The ground-state spin of spins 3/2 on a polyhedron of 2 triangles, 3 quadrilaterals and 6 pentagons

All 15 sites have spin s = 3/2. H = Σ J Sᵢ·Sⱼ over 24 bonds:
J = 1 on the path 1–2–…–15, 1–6, 1–14, 2–4, 3–15, 5–12, 6–11, 7–14, 8–10, 9–13, 12–15
Without diagonalizing, which total spin from 1/2 to 45/2 has the least energy E(S)? M is the total Sᶻ.

Bounds are rounded outwards (lower ones down, upper ones up). Differences and the percentage come from the printed bounds.

Lieb–Mattis fails on the loop 2–3–4–2, with its 3 antiferromagnetic bonds. A best collinear state turns 2, 3, 6, 8, 9, 12, 14 down and frustrates 2–3, 4–5, 8–9, 10–11, for an energy −54 + 2×9 = −36 and |M| = 3/2. A matrix-product state certifies E(3/2) ≤ −48.3. Any sector with a lower bound above that is out.

Split H − 4M into solvable pieces, whose minima add up to a lower bound. S(A) sums the spins on the sites A, and a ⊗ b → c gives the sizes of two spins and of their sum. M′ is a piece's own M:
  S₁·S₂ − 2M′ is least at 3/2 ⊗ 3/2 → 1: −2.75 − 2×1 = −4.75; likewise S₃·S₁₅, S₄·S₅, S₇·S₈, S₉·S₁₃ and S₁₀·S₁₁
  0.5 S(2,3,4)² − 2M′ is least at spin 3/2: 0.5×3.75 − 2×(3/2) = −1.125; likewise S(8,9,10)²
  S(1,7)·S(6,14) − 2M′ is least at 3 ⊗ 3 → 1: −11 − 2×1 = −13; likewise S(5,11)·S(6,12) and S(12,14)·S(13,15)
The pieces' fields total 2×2 = 4 on every site. Subtract the squares' s(s+1) terms, 11.25. The sum is −6×4.75 − 2×1.125 − 3×13 − 11.25 = −81, so at M = S, E(S) ≥ −81 + 4S. That reaches −48.3 at S ≈ 8.18, and excludes S ≥ 17/2.

A moment bound minimizes ⟨H⟩ requiring only ⟨O†O⟩ ≥ 0 for spin polynomials O of a given degree (at degree 3, scalars and vectors on connected sites), and that S² acts as S(S+1) in the moments used. Optimality adds two facts about a sector's lowest state: ⟨[H, Sᵢ·Sⱼ×Sₖ]⟩ = 0, and ⟨[O, [H, O]]⟩ ≥ 0 for O = Σ c Sᵢ·Sⱼ. Certified bounds on E(S) (costs are for S = 3/2), with a dash where one wasn't run:
S | multiplets | degree 1 (15 moments, <0.1 s) ≥ | degree 2 (547, 1 s) ≥ | + optimality (547, 1 s) ≥ | + degree 3 (2132, 7 s) ≥ | trial ≤
1/2 | 4,833,010 | −65.318 | −49.833 | −49.587 | −48.994 | −48.104
3/2 | 8,976,188 | −65.443 | −49.733 | −49.483 | −48.897 | −48.300
5/2 | 1.2×10⁷ | −65.004 | −49.175 | −48.911 | −48.310 | −47.363
7/2 | 1.3×10⁷ | −64.035 | −48.135 | – | – | –
9/2 | 1.3×10⁷ | −62.542 | −46.596 | – | – | –
11/2 | 1.2×10⁷ | −60.592 | −44.569 | – | – | –
13/2 | 1.0×10⁷ | −58.285 | −42.072 | – | – | –
15/2 | 7,884,800 | −55.624 | −39.162 | – | – | –
The spins not listed are already excluded.

Degree 1 removes none; degree 2 removes S = 7/2 to 15/2; optimality removes none; degree 3 removes none. E(3/2) is enclosed to 0.597 (1.2% of 48.3). The bounds don't decide among S = 1/2, 3/2 and 5/2. The trial energy for S = 1/2 is 0.196 above that for 3/2, and E(1/2) is enclosed to 0.89.

Uncertified mean ⟨Sᶻᵢ⟩ at M = S = 3/2 in the last relaxation (trial state in brackets): 0.79 (0.86) on {1,5,7,11,13,15}, −0.15 (−0.18) on {2,3,4,8,9,10}, −0.79 (−0.85) on {6,12,14}. Over all sites they add up to M, apart from rounding.